Raising a lower bound a few operators at a time: 6 electrons in 5 orbitals of N-methylacetamide with its N–C3 bond stretched to 2.85 Å

N-methylacetamide (C₃H₇NO, SMILES CNC(C)=O, with its heavy atoms numbered from the left), with its N–C3 bond stretched from 1.35 to 2.85 Å. Its heavy atoms lie in the xy plane. Bond lengths in Å: C3–O 1.21. We keep 6 electrons in 5 atom-centred combinations of RHF/6-31G orbitals, and freeze the other 34. They are 1 = sp(N→C3), 2 = sp(C3→N), 3 = pz(C3), 4 = pz(O), 5 = p(O).

Let a_p and b_p remove an up and a down electron from orbital p, and E_pq = a_p†a_q + b_p†b_q. Then H = Σ h_pq E_pq + ½ Σ (pq|rs) (E_pq E_rs − δ_qr E_ps) is defined by these rounded integrals, with h_pq = h_qp and (pq|rs) = (qp|rs) = (rs|pq). Any others are set to zero. That can drop small repulsion integrals, apart from their mean field, which we add to h. With that and the rounding, this H is only a model of the active space. Energies are in millihartree.
h11 = −1899, h22 = −2106, h33 = −2042, h44 = −2836, h55 = −2837, h12 = −128, h15 = −5, h25 = 141, h34 = −142
(11|11) = 733, (11|22) = 296, (11|33) = 218, (11|44) = 164, (11|55) = 168, (22|22) = 546, (22|33) = 510, (22|44) = 319, (22|55) = 324, (33|33) = 638, (33|44) = 366, (33|55) = 357, (44|44) = 822, (44|55) = 735, (55|55) = 814
(12|12) = 6, (23|23) = 35, (25|25) = 4, (34|34) = 5, (45|45) = 42
(11|12) = −18, (11|15) = −14, (11|25) = 11, (11|34) = −2, (22|12) = −17, (22|25) = −2, (22|34) = −5, (33|12) = −19, (33|25) = −6, (33|34) = −5, (44|12) = −12, (44|15) = −5, (44|34) = −14, (55|12) = −12, (55|15) = −6, (55|34) = −12
(23|45) = −3, (25|34) = −2

E₀ is the lowest energy of this finite-basis H for 6 electrons with total spin 0. ⟨H⟩ is linear in the moments γ_pq = ⟨E_pq⟩ and Γ(pq|rs) = ⟨E_pq E_rs⟩ − δ_qr γ_ps, the spin-free one- and two-electron reduced density matrices (RDMs). As H is real, we can take the state to be real, with γ_pq = γ_qp and Γ(pq|rs) = Γ(rs|pq) = Γ(qp|sr). Minimizing ⟨H⟩ over all values of the moments that meet a chosen set of necessary conditions is a semidefinite program, and gives a lower bound (the variational 2-RDM method, or bootstrap).

Our operators are the excitations E_pq, the triplet excitations M_pq = √6 b_p†a_q, the singlet pairs S_pq = b_q a_p + b_p a_q, the triplet pairs T_pq = √6 a_q a_p, the hole pairs S† and T†, and c_p = √2 a_p and c†. The square roots only clear fractions. Averaging a state over all directions of its spin leaves γ and Γ unchanged, so we always do so, for trial states too. Then γ and Γ determine the averages of our operators' products. Normal ordering gives
⟨E_pq†E_rs⟩ = δ_pr γ_qs + Γ(qp|rs)
⟨M_pq†M_rs⟩ = 3δ_pr γ_qs − Γ(qp|rs) − 2Γ(qs|rp)
⟨S_pq†S_rs⟩ = Γ(pr|qs) + Γ(ps|qr)
⟨T_pq†T_rs⟩ = Γ(pr|qs) − Γ(ps|qr)
For holes, add 2δ_pq w_rs + 2δ_rs w_pq − δ_ps w_rq − δ_rq w_ps to each Γ(pq|rs), where w = δ − γ.

The N-representability conditions that we impose are:
- Sum rules, two for the number of electrons and one for the total spin: Σ γ_pp = 6, Σ_r Γ(pq|rr) = 5γ_pq and Σ_r Γ(pr|rq) = −γ_pq.
- Box bounds: 0 ≤ γ_pp ≤ 2, 0 ≤ Γ(pp|qq) ≤ 4, and any other γ is within ±1 and Γ within ±2.
- ⟨A†A⟩ ≥ 0 for each single operator A above.
- The square O†O has ⟨O†O⟩ ≥ 0 for every real combination O of the operators in a chosen basis, so that their moment matrix ⟨A†B⟩ is positive semidefinite. It has a block for each type of operator, and the constant 1 counts as type E. Complete blocks give the P (S, T), Q (S†, T†) and G (E, M) conditions.

This H is small enough to diagonalize, so we do that first. To make a trial state, we take the main kets of the exact lowest state, and optimize and round their amplitudes. This trial state, which we don't normalize, gives an upper bound. In its kets, pq creates the singlet pair a_p†b_q† + a_q†b_p†, and pp creates a_p†b_p†.
ψ = 100|11 34 55⟩ + 96|11 44 55⟩ − 82|11 25 44⟩ + 64|12 44 55⟩ + 63|12 34 55⟩ + 55|15 22 44⟩ − 49|11 25 34⟩ + 44|11 33 55⟩ + 32|11 22 44⟩ + 28|15 22 34⟩ + 26|12 33 55⟩ + 22|22 44 55⟩ + 20|22 34 55⟩ − 13|11 25 33⟩ + 12|11 22 34⟩ + 8|22 33 55⟩ + 7|15 22 33⟩ − 4|11 23 45⟩ + 3|14 23 55⟩ + 2|11 22 33⟩ − 2|11 33 44⟩
Its energy is U ≈ −9502.083, and its correlation energy, counted from the determinant of its most occupied natural orbitals, is 69. The orbitals hold 1.59, 0.79, 0.62, 1.38 and 1.62 electrons. By the gap we mean U minus the lower bound, and by a gain or loss a rise or fall of the lower bound. We also solve with complete blocks beforehand, and use that bound and E₀ to judge our progress and decide when to stop.

We start from an empty basis, and add 27 operators by a quick search that, after each solve, takes the candidate with the highest estimated gain per operator. That gives this basis:
Block E: all but the constant, E13, E14, E15, E24, E31, E35, E41, E42, E45 and E53
Block M: M11, M51
Block S: S11, S12, S22, S33
Block S†: S15†, S44†, S55†
Block c†: c1†, c2†, c5†
The bound is then −9578.2.

At each step we look for single operators or small groups that would rule out the current minimizer, and shortlist them, mainly by cheap estimates that use ψ. We try each candidate by solving again, and keep the one that raises the bound most per operator. Those that we show or work through are picked afterwards: the winner, and a sample that favours large gains and violations. Choices are made before rounding, and ties or very near ties are broken arbitrarily. Gains, losses and computed bounds follow from the rounded gaps, so a very small gain or loss shows as zero. Moments, matrix entries, weights and other diagnostics are each rounded from unrounded values, so they can disagree in the last digits, or show as zero when small. Numbers are computed in floating point unless they are called proved. Proved bounds are rounded outwards, and the windows between them come from the printed numbers, as do percentages. By the minimizer we mean the optimal moments, taken near their analytic centre if they aren't unique.

The dual solution is a certificate: it writes ⟨H⟩ as the bound plus nonnegative terms, such as weighted squares. A term's slack is its value in ψ, so the slacks add up to the gap and show where the bound, or ψ, falls short. In a tight certificate, an operator's square can therefore have a large weight only if the operator nearly annihilates ψ. A certificate's split into squares isn't unique, so squares that we quote in different places can come from different splits. If a square averages to −v at the minimizer, forcing it up to zero should raise the bound by about kv²/2, where k is its stiffness. A new operator often gains more than that, since it allows other squares too. One extra solve gives the stiffness of every square: 1/k = gᵀ(∇²Φ)⁻¹g, where g is the gradient of that average with respect to the independent moments, and Φ = −μ Σ log det is the interior-point solver's barrier, summed over the blocks and scalar inequalities, at the central path's point with μ = gap/200.

Step 1. The gap is 76.1. We try 37 candidates, and show 10.
Terms with most slack, taking at most one from each block: the square of E33 + 0.96 E22 − 0.63 E44 − 0.57 E55 + … with weight 101 has 18; the square of S11† with weight 96 has 6.
(a) The minimizer has Γ(12|51) = 0.61 (0.79 in ψ; coefficient 0 in ⟨H⟩) and γ25 = −0.69 (−0.64 in ψ; coefficient 282 in ⟨H⟩, counting every term with this moment). For A = T12† and B = T15†,
⟨A†A⟩ = 6 − 3γ11 − 3γ22 + Γ(11|22) − Γ(12|21) = 0
⟨A†B⟩ = −3γ25 + Γ(11|25) − Γ(12|51) = 0.31, ⟨B†B⟩ = 6 − 3γ11 − 3γ55 + Γ(11|55) − Γ(15|51) = 0.27
So O = A − 0.6B has ⟨O†O⟩ = −0.27, against 0.001 in ψ.
Adding T12† and T15† would give the enlarged matrix the lowest eigenvalue −0.20, whose eigenvector's square has stiffness 220, which suggests a gain of 4.4. They gain 4.9.
(b) The minimizer has Γ(15|52) = −1.07 (−0.84 in ψ; coefficient 0 in ⟨H⟩), Γ(22|55) = 1.19 (1.06 in ψ), Γ(25|52) = 0.05 (−0.16 in ψ; coefficient 4 in ⟨H⟩), γ11 = 1.53, γ12 = 0.72, γ22 = 0.82, Γ(11|55) = 2.33, Γ(12|55) = 1.18 and Γ(15|51) = −1.20. For O = M52 − 0.6 M51,
⟨O†O⟩ = [3γ22 − 2Γ(22|55) − Γ(25|52)] + 0.36[3γ11 − 2Γ(11|55) − Γ(15|51)] − 1.2[3γ12 − 2Γ(12|55) − Γ(15|52)] = 0.03 + 0.41 − 1.04 = −0.60, against 0.12 in ψ.
Adding M52 would give eigenvalue −0.65 and stiffness 40, so we expect 8.5. It gains 8.6.
Gains from other candidates: E14 → 0.0; E15 → 6.8; E31 → 0.0; M34 → 0.0; M43 → 0.0; S11† → 0.6; S12† → 0.2; T15 and T25 → 3.0.
We keep M52, which moves an electron from sp(C3→N) to p(O) and flips its spin. To see why M52 and M51 go together, note that M52|15 22 44⟩ = −M51|11 25 44⟩. These kets have amplitudes 55 and −82 in ψ, so they cancel in M52 − 0.67 M51. Its square averages to 0.13 in ψ, against 0.40 for M52 alone. The new certificate has M52 in the square of M52 − 0.98 M51 − 0.31 M11, with weight 13, and its cross terms with M52 supply −78 of the coefficient −256 of γ12 in ⟨H⟩.

Step 2. The gap is 67.5. We try 36 candidates, and show 13.
(a) The minimizer has Γ(22|55) = 1.22 (1.06 in ψ), Γ(22|25) = −0.286 (−0.24 in ψ; coefficient −4 in ⟨H⟩), γ22 = 0.862, Γ(22|22) = 0.30 and Γ(25|52) = −0.14. For O = M52 − 0.5 M22,
⟨O†O⟩ = [3γ22 − 2Γ(22|55) − Γ(25|52)] + 0.25[3γ22 − 3Γ(22|22)] + 3Γ(22|25) = 0.286 + 0.422 − 0.858 = −0.150, against 0.064 in ψ.
Adding M22 would give eigenvalue −0.14 and stiffness 250, so we expect 2.5. It gains 4.0.
(b) The minimizer has Γ(23|45) = 0.06 (0.34 in ψ; coefficient −6 in ⟨H⟩), γ33 = 0.66, Γ(25|43) = −0.82, Γ(33|44) = 0.66 and Γ(34|43) = 0.66. For O = M43 − 0.8 M52,
⟨O†O⟩ = [3γ33 − 2Γ(33|44) − Γ(34|43)] + 0.64[3γ22 − 2Γ(22|55) − Γ(25|52)] + 1.6[2Γ(23|45) + Γ(25|43)] = 0.00 + 0.18 − 1.12 = −0.94, against 0.46 in ψ.
Adding M43 would give eigenvalue −0.76 and stiffness 0.15, so we expect less than 0.1. It gains 4.5.
(c) The minimizer has Γ(23|42) = −0.58 (−0.33 in ψ; coefficient 0 in ⟨H⟩), Γ(23|32) = −0.44 (−0.23 in ψ; coefficient 35 in ⟨H⟩) and Γ(24|42) = −0.50. For O = E42 + 0.9 E32,
⟨O†O⟩ = [γ22 + Γ(24|42)] + 0.81[γ22 + Γ(23|32)] + 1.8Γ(23|42) = 0.36 + 0.34 − 1.04 = −0.34, against 0.083 in ψ.
Adding E42 would give eigenvalue −0.28 and stiffness 0.28, so we expect less than 0.1. It gains 0.0.
Gains from other candidates: E14 → 0.0; E15 → 2.2; E45 → 0.5; M12 → 1.8; M23 and M54 → 3.4; M25 → 0.3; S15 → 1.4; S24 and S35 → 0.4; S12† → 0.3; S24† and S35† → 4.8.
We keep M43, which moves an electron from pz(C3) to pz(O) and flips its spin.

Step 3. The gap is 63.0. We try 37 candidates, and show 10.
Slack in each block or other part of the certificate, leaving out any that rounds to zero: single operators 8, E 40, M 7, S 6, S† 2.
The off-diagonal moments that lower the minimizer's energy most, relative to ψ, are γ12 = 0.72 (0.68 in ψ; coefficient −256 in ⟨H⟩), Γ(23|32) = −0.45 (−0.23 in ψ; coefficient 35 in ⟨H⟩), γ25 = −0.657 (−0.636 in ψ; coefficient 282 in ⟨H⟩) and Γ(23|23) = −0.16 (0.00 in ψ; coefficient 35 in ⟨H⟩).
The minimizer has Γ(13|42) = 0 (−0.30 in ψ; coefficient 0 in ⟨H⟩) and Γ(13|45) = −0.36 (−0.19 in ψ; coefficient 0 in ⟨H⟩). For A = M43, B = M51 and C = M21,
⟨A†A⟩ = 3γ33 − 2Γ(33|44) − Γ(34|43) = 0.21
⟨A†B⟩ = −2Γ(13|45) − Γ(15|43) = 0.41, ⟨B†B⟩ = 3γ11 − 2Γ(11|55) − Γ(15|51) = 0.96
⟨A†C⟩ = −Γ(12|43) − 2Γ(13|42) = −0.59, ⟨B†C⟩ = −2Γ(11|25) − Γ(12|51) = 1.44, ⟨C†C⟩ = 3γ11 − 2Γ(11|22) − Γ(12|21) = 2.49
So O = A − 0.9B + 0.6C has ⟨O†O⟩ = −1.1, against 0.41 in ψ.
Adding M21 would give eigenvalue −0.73 and stiffness 0.081, so we expect less than 0.1. It gains 0.4. The new minimizer satisfies this square mainly by moving Γ(13|42) from 0 to −0.57.
Other candidates:
add | lowest eigenvector of the enlarged matrix | eigenvalue −v | eigenvector's square in ψ | k | kv²/2 | gain
E15 | 0.7 E15 + 0.4 E25 − 0.4 E43 − 0.3 E33 + … | −0.29 | 0.010 | 42 | 1.8 | 2.9
M12 | 0.7 M43 + 0.6 M12 − 0.2 M51 − 0.08 M11 + … | −0.41 | 0.31 | 0.044 | <0.1 | 0.3
M33 | 0.9 M43 + 0.4 M33 − 0.3 M51 + 0.09 M52 + … | −0.27 | 0.088 | 1.6 | 0.1 | 6.4
M55 | 0.7 M52 − 0.6 M51 + 0.3 M55 − 0.2 M11 + … | −0.078 | 0.019 | 15 | <0.1 | 1.6
S15 | 0.6 S33 + 0.5 S12 − 0.4 S11 + 0.4 S15 + … | −0.17 | 0.10 | 0.19 | <0.1 | 2.3
S11† | 0.7 S11† + 0.6 S15† − 0.3 S44† + 0.2 S55† | −0.071 | 0.018 | 0.14 | <0.1 | 2.5
S22† | 0.9 S15† − 0.4 S44† + 0.3 S22† + 0.1 S55† | −0.14 | 0.044 | 0.63 | <0.1 | 1.1
T15, T25 | 0.9 T25 − 0.5 T15 | −0.046 | 0.050 | 290 | 0.3 | 0.3
T24†, T35† | 0.8 T35† − 0.6 T24† | −0.080 | 0.0064 | 1100 | 3.5 | 2.8
We keep M33, which flips the spin in pz(C3). Note that M43|11 33 55⟩ = −M33|11 34 55⟩. These kets have amplitudes 44 and 100 in ψ, so they cancel in M43 + 0.44 M33. Its square averages to 0.015 in ψ, against 0.25 for M43 alone. The new certificate has M33 in the square of M43 + 0.44 M33 + …, with weight 57.

Step 4. The gap is 56.6. We try 35 candidates, and show 9.
(a) The minimizer has Γ(23|35) = 0.55 (0.18 in ψ; coefficient 0 in ⟨H⟩) and Γ(24|35) = 0 (0.22 in ψ; coefficient 0 in ⟨H⟩). For A = M52, B = M33 and C = M34,
⟨A†A⟩ = 3γ22 − 2Γ(22|55) − Γ(25|52) = 0.44
⟨A†B⟩ = −2Γ(23|35) − Γ(25|33) = −0.71, ⟨B†B⟩ = 3γ33 − 3Γ(33|33) = 1.79
⟨A†C⟩ = −2Γ(24|35) − Γ(25|34) = 0.24, ⟨B†C⟩ = 3γ34 − 3Γ(33|34) = 1.71, ⟨C†C⟩ = 3γ44 − 2Γ(33|44) − Γ(34|43) = 2.33
So O = A + 0.9B − 0.6C has ⟨O†O⟩ = −0.68, against 0.53 in ψ.
Adding M34 would give eigenvalue −0.50 and stiffness 0.17, so we expect less than 0.1. It gains 10.2.
(b) The minimizer has Γ(15|34) = 0.37 (0.23 in ψ; coefficient 0 in ⟨H⟩) and Γ(25|34) = −0.24 (−0.40 in ψ; coefficient −4 in ⟨H⟩). For A = E15, B = E25, C = E43 and D = E44,
⟨A†A⟩ = γ55 + Γ(15|51) = 0.42
⟨A†B⟩ = Γ(15|52) = −0.91, ⟨B†B⟩ = γ55 + Γ(25|52) = 1.45
⟨A†C⟩ = Γ(15|34) = 0.37, ⟨B†C⟩ = Γ(25|34) = −0.24, ⟨C†C⟩ = γ33 + Γ(34|43) = 1.16
⟨A†D⟩ = Γ(15|44) = 0.43, ⟨B†D⟩ = Γ(25|44) = −0.97, ⟨C†D⟩ = γ34 + Γ(34|44) = 1.44, ⟨D†D⟩ = γ44 + Γ(44|44) = 2.15
So O = A + 0.7B − 0.6C + 0.5D has ⟨O†O⟩ = −0.54, against 0.059 in ψ.
Adding E15 would give eigenvalue −0.33 and stiffness 51, so we expect 2.8. It gains 5.4.
Gains from other candidates: M15 → 0.0; M21 → 0.7; M25 → 0.2; M44 → 0.6; S23† and S35† → 3.7; T15 and T25 → 1.1; T24† and T45† → 2.5.
We keep M34, which moves an electron from pz(O) to pz(C3) and flips its spin. The operator M34 − 1.5 M33 takes an electron from the antibonding combination of pz(O) and pz(C3), φ4 − 1.5φ3 (where φ_p is orbital p), which holds only 0.07 electrons. So its square averages to only 0.36 in ψ, against 2.5 for M34 alone. The new certificate has M34 in the square of M43 + 0.81 M33 − 0.35 M34 + 0.06 M11, with weight 34, and its cross terms with M34 supply −58 of the coefficient −284 of γ34 in ⟨H⟩.

Step 5. The gap is 46.4. We try 34 candidates, and show 11.
Terms with most slack: the square of E22 + 0.65 E25 + 0.3 E52 + 0.28 E11 + … with weight 52 has 8; the square of S11† with weight 94 has 6.
Off the diagonal, the energy is lowered most by γ25 = −0.67 (−0.64 in ψ; coefficient 282 in ⟨H⟩), γ12 = 0.712 (0.683 in ψ; coefficient −256 in ⟨H⟩), Γ(23|32) = −0.43 (−0.23 in ψ; coefficient 35 in ⟨H⟩) and Γ(23|23) = −0.18 (0.00 in ψ; coefficient 35 in ⟨H⟩).
The minimizer has Γ(13|42) = 0 (−0.30 in ψ; coefficient 0 in ⟨H⟩) and Γ(13|45) = −0.27 (−0.19 in ψ; coefficient 0 in ⟨H⟩). For A = M43, B = M51 and C = M21,
⟨A†A⟩ = 3γ33 − 2Γ(33|44) − Γ(34|43) = 0.34
⟨A†B⟩ = −2Γ(13|45) − Γ(15|43) = 0.23, ⟨B†B⟩ = 3γ11 − 2Γ(11|55) − Γ(15|51) = 1.05
⟨A†C⟩ = −Γ(12|43) − 2Γ(13|42) = −0.56, ⟨B†C⟩ = −2Γ(11|25) − Γ(12|51) = 1.49, ⟨C†C⟩ = 3γ11 − 2Γ(11|22) − Γ(12|21) = 2.43
So O = A − B + 0.7C has ⟨O†O⟩ = −0.75, against 0.48 in ψ.
Adding M21 would give eigenvalue −0.45 and stiffness 0.059, so we expect less than 0.1. It gains 0.5. The new minimizer satisfies this square mainly by moving Γ(13|42) from 0 to −0.31.
Other candidates:
add | eigenvector | −v | in ψ | k | kv²/2 | gain
E15 | 0.7 E15 + 0.4 E25 − 0.4 E43 − 0.3 E33 + … | −0.30 | 0.011 | 67 | 3.0 | 5.2
M12 | 0.7 M12 + 0.6 M43 + 0.3 M34 − 0.2 M11 + … | −0.55 | 0.19 | 0.032 | <0.1 | 0.1
M15, M25 | 0.5 M15 + 0.5 M43 + 0.5 M33 + 0.4 M25 + … | −1.1 | 0.04 | 1.8 | 1.1 | 2.0
M22 | 0.7 M52 − 0.5 M22 + 0.5 M33 + 0.3 M43 + … | −0.34 | 0.22 | 0.69 | <0.1 | 6.2
M55 | 0.6 M52 + 0.5 M43 + 0.5 M33 + 0.4 M55 + … | −0.23 | 0.090 | 0.70 | <0.1 | 5.2
S25 | 0.7 S33 + 0.6 S22 + 0.4 S25 − 0.07 S11 + … | −0.12 | 0.19 | 0.12 | <0.1 | 0.5
S44 | 0.9 S33 + 0.3 S22 + 0.2 S12 − 0.2 S44 + … | −0.060 | 0.17 | 1.3 | <0.1 | 0.0
S14†, S45† | 0.8 S45† + 0.6 S14† | −0.29 | 0.005 | 50 | 2.1 | 1.5
S22† | 0.9 S15† − 0.4 S44† + 0.3 S22† + 0.06 S55† | −0.15 | 0.047 | 0.41 | <0.1 | 2.0
T12†, T15† | 0.9 T12† − 0.4 T15† | −0.052 | 0.0005 | 1300 | 1.8 | 2.1
We keep M22, which flips the spin in sp(C3→N). The operator M22 − 1.8 M52 puts an electron into the bonding combination of sp(C3→N) and p(O), φ2 − 1.8φ5, which already holds 1.96 electrons. So its square averages to only 0.25 in ψ, against 1.6 for M22 alone. The new certificate has M22 in the square of M52 − 0.46 M22 − 0.36 M51 + 0.32 M33 + …, with weight 28, and its cross terms with M22 supply 17 of the coefficient 35 of Γ(23|32) in ⟨H⟩.

Step 6. The gap is 40.2. We try 33 candidates, and show 9.
(a) The minimizer has Γ(23|32) = −0.37 (−0.23 in ψ; coefficient 35 in ⟨H⟩), Γ(22|34) = 0.70 (0.64 in ψ; coefficient −10 in ⟨H⟩), Γ(22|33) = 0.42, Γ(22|44) = 1.32, Γ(23|42) = −0.35 and Γ(24|42) = −0.57. For O = S23 − 0.4 S24,
⟨O†O⟩ = [Γ(22|33) + Γ(23|32)] + 0.16[Γ(22|44) + Γ(24|42)] − 0.8[Γ(22|34) + Γ(23|42)] = 0.050 + 0.120 − 0.280 = −0.110, against 0.030 in ψ.
Adding S23 and S24 would give eigenvalue −0.10 and stiffness 170, so we expect 0.9. They gain 0.7, though neither helps alone.
(b) The minimizer has Γ(25|25) = 0.01 (0.12 in ψ; coefficient 4 in ⟨H⟩) and Γ(22|55) = 1.12 (1.06 in ψ). For A = M22, B = M52, C = M11 and D = M25,
⟨A†A⟩ = 3γ22 − 3Γ(22|22) = 1.69
⟨A†B⟩ = −3Γ(22|25) = 0.81, ⟨B†B⟩ = 3γ22 − 2Γ(22|55) − Γ(25|52) = 0.46
⟨A†C⟩ = −Γ(11|22) − 2Γ(12|21) = −1.00, ⟨B†C⟩ = −Γ(11|25) − 2Γ(12|51) = −0.52, ⟨C†C⟩ = 3γ11 − 3Γ(11|11) = 1.38
⟨A†D⟩ = 3γ25 − 3Γ(22|25) = −1.14, ⟨B†D⟩ = −3Γ(25|25) = −0.03, ⟨C†D⟩ = −Γ(11|25) − 2Γ(12|51) = −0.52, ⟨D†D⟩ = 3γ55 − 2Γ(22|55) − Γ(25|52) = 2.62
So O = A − 0.9B + 0.5C + 0.5D has ⟨O†O⟩ = −0.30, against 0.11 in ψ.
Adding M25 would give eigenvalue −0.22 and stiffness 42, so we expect 1.0. It gains 4.6.
Gains from other candidates: E13 → 0.2; E15 → 2.9; M12 → 1.7; M21 → 0.1; S14† and S45† → 0.9; S22† → 0.7; S25† → 1.1.
We keep M25, which moves an electron from p(O) to sp(C3→N) and flips its spin. Note that M22|11 25 34⟩ = M25|11 34 55⟩. These kets have amplitudes −49 and 100 in ψ, so they cancel in M22 + 0.49 M25. Its square averages to 1.1 in ψ, against 1.6 for M22 alone. The new certificate has M25 in the square of M22 − 0.79 M52 + 0.74 M11 + 0.48 M25 + …, with weight 21, and its cross terms with M25 supply 60 of the coefficient 282 of γ25 in ⟨H⟩.

Step 7. The gap is 35.6. We try 32 candidates, and show 7.
Slack by part: single operators 6.6, E 17.3, M 3.7, S 6.0, S† 2.0.
add | eigenvector | −v | in ψ | k | kv²/2 | gain
E15 | 0.6 E15 − 0.4 E33 + 0.4 E25 + 0.3 E44 + … | −0.16 | 0.014 | 2.7 | <0.1 | 1.4
M12 | 0.7 M12 + 0.5 M43 + 0.4 M34 − 0.3 M33 + … | −0.75 | 0.062 | 0.027 | <0.1 | 1.4
M21 | 0.6 M43 + 0.6 M21 + 0.3 M34 + 0.3 M11 + … | −0.50 | 0.14 | 0.035 | <0.1 | 0.2
M55 | 0.6 M52 + 0.5 M11 + 0.5 M55 + 0.2 M51 + … | −0.055 | 0.057 | 300 | 0.5 | 0.8
S23, S24 | 0.9 S23 − 0.4 S24 | −0.049 | 0.029 | 210 | 0.3 | 0.2
S11† | 0.7 S11† + 0.6 S15† − 0.4 S44† + 0.2 S55† | −0.087 | 0.026 | 0.064 | <0.1 | 3.9
T24†, T45† | 0.9 T45† + 0.5 T24† | −0.051 | 0.015 | 1300 | 1.7 | 1.0
We keep S11†, which puts a singlet pair into sp(N→C3). Note that S11†|22 44 55⟩ = −S15†|15 22 44⟩. These kets have amplitudes 22 and 55 in ψ, so they cancel in S11† + 0.4 S15†. Its square averages to 0.0080 in ψ, against 0.060 for S11† alone. The new certificate has S11† in the square of S11† + 0.29 S15†, with weight 130.

Step 8. The gap is 31.7. We try 30 candidates, and show 9.
Terms with most slack: the square of E22 − 0.8 E44 − 0.7 E55 + 0.63 E33 + … with weight 84 has 6; the square of S33 + 0.72 S22 − 0.11 S12 + 0.05 S11 with weight 11 has 4.2; the square of S11† + 0.36 S55† + 0.28 S15† + 0.2 S44† with weight 66 has 3.1.
(a) The minimizer has Γ(14|54) = 0.09 (0.00 in ψ; coefficient 0 in ⟨H⟩) and Γ(11|15) = 0.36 (0.31 in ψ; coefficient −28 in ⟨H⟩). For A = S15†, B = S11†, C = S12† and D = S44†,
⟨A†A⟩ = 2 − γ11 − γ55 + Γ(11|55) + Γ(15|51) = 0.16
⟨A†B⟩ = −2γ15 + 2Γ(11|15) = −0.05, ⟨B†B⟩ = 4 − 4γ11 + 2Γ(11|11) = 0.01
⟨A†C⟩ = −γ25 + Γ(11|25) + Γ(12|51) = 0.32, ⟨B†C⟩ = −2γ12 + 2Γ(11|12) = −0.22, ⟨C†C⟩ = 2 − γ11 − γ22 + Γ(11|22) + Γ(12|21) = 0.67
⟨A†D⟩ = 2Γ(14|54) = 0.18, ⟨B†D⟩ = 2Γ(14|14) = −0.05, ⟨C†D⟩ = 2Γ(14|24) = 0, ⟨D†D⟩ = 4 − 4γ44 + 2Γ(44|44) = 0.21
So O = A − 0.9B − 0.7C − 0.7D has ⟨O†O⟩ = −0.35, against 0.12 in ψ.
Adding S12† would give eigenvalue −0.17 and stiffness 0.14, so we expect less than 0.1. It gains 8.1.
(b) The minimizer has Γ(14|32) = 0 (−0.29 in ψ; coefficient 0 in ⟨H⟩) and Γ(13|42) = 0 (−0.30 in ψ; coefficient 0 in ⟨H⟩). For A = M12, B = M43 and C = M34,
⟨A†A⟩ = 3γ22 − 2Γ(11|22) − Γ(12|21) = 0.35
⟨A†B⟩ = −Γ(12|34) − 2Γ(14|32) = −0.63, ⟨B†B⟩ = 3γ33 − 2Γ(33|44) − Γ(34|43) = 0.33
⟨A†C⟩ = −Γ(12|43) − 2Γ(13|42) = −0.54, ⟨B†C⟩ = −3Γ(34|34) = −0.57, ⟨C†C⟩ = 3γ44 − 2Γ(33|44) − Γ(34|43) = 2.54
So O = A + B + 0.4C has ⟨O†O⟩ = −1.1, against 0.45 in ψ.
Adding M12 would give eigenvalue −0.78 and stiffness 0.026, so we expect less than 0.1. It gains 0.7.
Gains from other candidates: E14 → 0.0; E15 → 2.7; M15 → 1.5; M21 → 1.1; M44 → 0.5; S15 → 1.7; T14†, T35† and T45† → 1.5.
We keep S12†, which puts a singlet pair into sp(N→C3) and sp(C3→N). Note that S11†|22 34 55⟩ = −S12†|12 34 55⟩. These kets have amplitudes 20 and 63 in ψ, so they cancel in S11† + 0.32 S12†. Its square averages to 0.00012 in ψ, against 0.060 for S11† alone. The new certificate has S12† in the square of S11† + 0.38 S12† − 0.1 S15† + 0.06 S55†, with weight 144, and its cross terms with S12† supply −219 of the coefficient −256 of γ12 in ⟨H⟩.

Step 9. The gap is 23.55. We try 30 candidates, and show 12.
Slack by part: single operators 1.7, E 11.8, M 3.2, S 4.3, S† 2.6.
Terms with most slack: the square of E22 + 0.81 E11 − 0.66 E44 + 0.55 E25 + … with weight 68 has 5; the square of S33 + 0.59 S22 with weight 12 has 4.2.
(a) The minimizer has Γ(14|35) = 0.08 (−0.12 in ψ; coefficient 0 in ⟨H⟩). For A = M15, B = M43 and C = M25,
⟨A†A⟩ = 3γ55 − 2Γ(11|55) − Γ(15|51) = 0.91
⟨A†B⟩ = −2Γ(14|35) − Γ(15|34) = −0.41, ⟨B†B⟩ = 3γ33 − 2Γ(33|44) − Γ(34|43) = 0.28
⟨A†C⟩ = −2Γ(12|55) − Γ(15|52) = −1.52, ⟨B†C⟩ = −2Γ(24|35) − Γ(25|34) = −0.13, ⟨C†C⟩ = 3γ55 − 2Γ(22|55) − Γ(25|52) = 2.75
So O = A + 0.9B + 0.5C has ⟨O†O⟩ = −0.55, against 0.27 in ψ.
Adding M15 would give eigenvalue −0.54 and stiffness 3.8, so we expect 0.55. It gains 0.78.
(b) The minimizer has Γ(25|34) = −0.26 (−0.40 in ψ; coefficient −4 in ⟨H⟩). For A = E15, B = E25, C = E43 and D = E44,
⟨A†A⟩ = γ55 + Γ(15|51) = 0.53
⟨A†B⟩ = Γ(15|52) = −0.871, ⟨B†B⟩ = γ55 + Γ(25|52) = 1.45
⟨A†C⟩ = Γ(15|34) = 0.248, ⟨B†C⟩ = Γ(25|34) = −0.26, ⟨C†C⟩ = γ33 + Γ(34|43) = 1.15
⟨A†D⟩ = Γ(15|44) = 0.49, ⟨B†D⟩ = Γ(25|44) = −0.91, ⟨C†D⟩ = γ34 + Γ(34|44) = 1.49, ⟨D†D⟩ = γ44 + Γ(44|44) = 2.22
So O = A + 0.8B − 0.8C + 0.6D has ⟨O†O⟩ = −0.18, against 0.088 in ψ.
Adding E15 would give eigenvalue −0.10 and stiffness 27, so we expect 0.14. It gains 1.82.
Gains from other candidates: E24 → 0.00; E42 → 0.00; M12 → 0.18; M44 → 0.75; S44 → 1.52; S55 → 0.09; S25† → 0.35; S33† → 0.59; T12† and T15† → 0.69; T24† and T45† → 0.93.
We keep E15, which moves an electron from p(O) to sp(N→C3). The operator E15 + 0.6 E25 puts an electron into the bonding combination of sp(N→C3) and sp(C3→N), φ1 + 0.6φ2, which already holds 1.98 electrons. So its square averages to only 0.023 in ψ, against 0.51 for E15 alone. The new certificate has E15 in the square of E15 + 0.89 E25 − 0.88 E12 + 0.84 E11 + …, with weight 13.

In tables, O combines the new operators, and perhaps some already in the basis, so that its square has a negative average at the minimizer.

Step 10, showing only what we keep:
step | gap | add | O | ⟨O†O⟩ | in ψ | gain
10 | 21.73 | S22†, S33† | S12† − 0.9 S44† + 0.6 S22† + 0.4 S33† | −0.87 | 0.068 | 3.33

Step 11. The gap is 18.40. We try 26 candidates, and show 7.
Off the diagonal, the energy is lowered most by Γ(23|32) = −0.35 (−0.23 in ψ; coefficient 35 in ⟨H⟩), Γ(23|23) = −0.09 (0.00 in ψ; coefficient 35 in ⟨H⟩) and Γ(45|45) = −0.05 (0.00 in ψ; coefficient 42 in ⟨H⟩).
Gains from some candidates: E45 → 0.13; E53 → 0.13; M12 → 0.38; M15 → 0.72; S23 and S24 → 0.52; S14† and S45† → 0.60; S25† → 0.26.
A larger group can help where its members can't. So when progress is slow, we may also add many of a block's operators at once, and repeatedly drop those that the certificate needs least. Of the groups along the way that are small enough for one step (never over 14) and keep over 15% of the gain that the pruning starts with, we take the one that gains most per operator. Blocks that are hardly violated or lack fewer than four operators are left out. A dash means that the operators added gain too little to be worth pruning, or that pruning left no such group.
block | lowest eigenvalue if complete | missing operators | gain from all | group left by pruning | its gain | per operator
E | −0.38 | 10 | 4.09 | 1, E13, E14, E24, E35, E41, E42, E45, E53 | 3.87 | 0.43
M | −1.0 | 17 | 10.47 | M12, M23, M24, M44, M53 | 3.93 | 0.79
S | −0.32 | 11 | 3.26 | S13, S14, S15, S23, S24, S25, S35, S45, S55 | 3.16 | 0.35
S† | −0.50 | 8 | 6.13 | S13†, S14†, S23†, S24†, S25†, S45† | 4.66 | 0.78
T | −0.43 | 10 | 0.40 | – | – | –
T† | −0.33 | 10 | 6.42 | T23†, T35†, T45† | 3.04 | 1.01
We keep T23†, T35† and T45†.

Steps 12 to 20, showing only what we keep:
step | gap | add | O | ⟨O†O⟩ | in ψ | gain
12 | 15.36 | T24† | T45† + 0.9 T24† + 0.3 T23† | −0.14 | 0.017 | 1.05
13 | 14.31 | M15 | M15 + 0.8 M33 − 0.7 M34 + 0.5 M25 | −0.71 | 0.17 | 1.46
14 | 12.85 | T13†, T14† | T14† + 0.7 T13† + 0.7 T24† + 0.5 T23† | −0.80 | 0.008 | 2.05
15 | 10.80 | M21 | M11 + 0.7 M21 − 0.6 M33 + 0.5 M34 | −0.23 | 0.070 | 2.20
16 | 8.60 | M44 | M43 − 0.9 M44 − 0.4 M34 − 0.3 M52 | −0.027 | 0.034 | 0.43
17 | 8.17 | M12 | M12 + 0.7 M22 − 0.7 M43 − 0.3 M33 − 0.14 M21 | −0.036 | 0.038 | 0.40
18 | 7.77 | S15 | S12 − 0.6 S33 − 0.5 S11 − 0.5 S22 + 0.3 S15 | −0.071 | 0.086 | 0.61
19 | 7.16 | S44 | S12 + 0.9 S33 − 0.6 S11 + 0.5 S15 − 0.4 S44 | −0.13 | 0.12 | 0.33
20 | 6.83 | E13 | E13 + 0.7 E23 + 0.1 E32 | −0.015 | 0.017 | 0.32

Step 21. The gap is 6.51. We try 22 candidates, and show 5.
Slack by part: single operators 0.2, E 2.5, M 1.0, S 1.2, S† 1.4, T† 0.2.
Terms with most slack: the square of S12 − 0.52 S11 − 0.45 S22 + 0.29 S15 + … with weight 34 has 1.2; the square of E33 − 0.85 E44 + 0.84 E22 − 0.79 E55 + … with weight 90 has 1.1.
Off the diagonal, the energy is lowered most by Γ(23|23) = −0.07 (0.00 in ψ; coefficient 35 in ⟨H⟩), Γ(45|45) = −0.04 (0.00 in ψ; coefficient 42 in ⟨H⟩) and Γ(23|32) = −0.254 (−0.226 in ψ; coefficient 35 in ⟨H⟩).
Gains from some candidates: E42 → 0.00; M53 and M54 → 0.05; S25 → 0.05; S55 → 0.20; S34† → 0.00.
We again try pruning whole blocks.
block | lowest eigenvalue if complete | missing operators | gain from all | group left by pruning | its gain | per operator
E | −0.035 | 9 | 1.54 | 1, E14, E24, E31, E35, E41, E42, E45, E53 | 1.54 | 0.17
M | −0.12 | 13 | 1.10 | M13, M23, M24, M31, M32, M35, M41, M42, M45, M53, M54 | 1.07 | 0.10
S | −0.11 | 9 | 0.52 | S25, S55 | 0.34 | 0.17
S† | −0.078 | 8 | 1.44 | S25†, S35†, S45† | 0.79 | 0.26
T | −0.0079 | 10 | 0.00 | – | – | –
T† | −0.045 | 4 | 0.39 | – | – | –
We keep S25†, S35† and S45†.

With 27 operators added, the bound is −9507.80 and the gap is 5.72. We stop here to keep the program small.

To judge what completing one block would gain, we can add up kv²/2 over the negative eigenvectors that it would have at the last minimizer:
block | lowest eigenvalue | Σ kv²/2 | gain
E | −0.061 | <0.01 | 1.47
M | −0.20 | <0.01 | 0.94
S | −0.13 | <0.01 | 1.13
S† | −0.060 | 0.37 | 0.65
T | −0.018 | <0.01 | 0.00
T† | −0.045 | <0.01 | 0.25
Completing every block, which gives all of P, Q and G, would leave a gap of 2.241. Adding the T1 and T2 conditions as well, ⟨O†O + OO†⟩ ≥ 0 for every cubic O, would leave 0.357.

To see which of the first 18 choices still matter, we take each out of the final basis in turn:
operators | gain when added | loss if removed now
M52 | 8.6 | 1.78
M43 | 4.5 | 24.3
M33 | 6.4 | 0.47
M34 | 10.2 | 6.99
M22 | 6.2 | 0.79
M25 | 4.6 | 0.71
S11† | 3.9 | 6.33
S12† | 8.1 | 2.43
E15 | 1.82 | 0.21
S22†, S33† | 3.33 | 1.61
T23†, T35†, T45† | 3.04 | 6.19
T24† | 1.05 | 1.10
M15 | 1.46 | 0.64
T13†, T14† | 2.05 | 1.57
M21 | 2.20 | 0.05
M44 | 0.43 | 0.68
M12 | 0.40 | 0.63
S15 | 0.61 | 0.58

Call an orbital full if it holds over 1.5 electrons in ψ, empty if under 0.5, and otherwise half-full. This is what the bound loses when a whole class of operators is taken out of the basis, leaving aside the constant and any linear operators:
block | takes electrons from | puts them into | operators | loss
E | full | full | 4 | 34.7
E | half-full | full | 4 | 22.03
E | full | half-full | 2 | 3.91
E | half-full | half-full | 7 | 153.1
M | full | full | 3 | 2.26
M | half-full | full | 2 | 2.54
M | full | half-full | 2 | 1.28
M | half-full | half-full | 5 | 35.0
S | full, full | – | 2 | 1.40
S | full, half-full | – | 1 | 2.96
S | half-full, half-full | – | 3 | 13.11
S† | – | full, full | 3 | 92.0
S† | – | full, half-full | 4 | 4.04
S† | – | half-full, half-full | 3 | 84.8
T† | – | full, half-full | 4 | 6.19
T† | – | half-full, half-full | 2 | 2.85

The sum-of-squares certificate for the conditions that we chose, rounded to rational numbers and verified in exact arithmetic, proves E₀ ≥ −9507.81. These are some of its main squares:
weight | operator | slack
123 | E44 − 0.69 E22 − 0.63 E43 − 0.45 E11 + … | 0.8
86 | E33 − 0.8 E55 − 0.52 E52 + 0.36 E22 + … | 0.5
80 | S12† + 0.6 S22† + 0.37 S15† + 0.25 S25† + … | 0.5
42 | M12 + 0.67 M15 + 0.39 M22 + 0.34 M25 + … | 0.2
28 | T35† + 0.61 T14† + 0.6 T13† − 0.44 T24† + … | 0.1
15 | M11 + 0.82 M51 + 0.81 M33 − 0.71 M52 + … | 0.3

With the trial state, we have proved −9507.81 ≤ E₀ ≤ −9502.08, a window of 5.73, or 8.3% of ψ's correlation energy. Our earlier diagonalization gave E₀ ≈ −9502.38, so the lower bound is off by 5.43 and the upper by 0.30.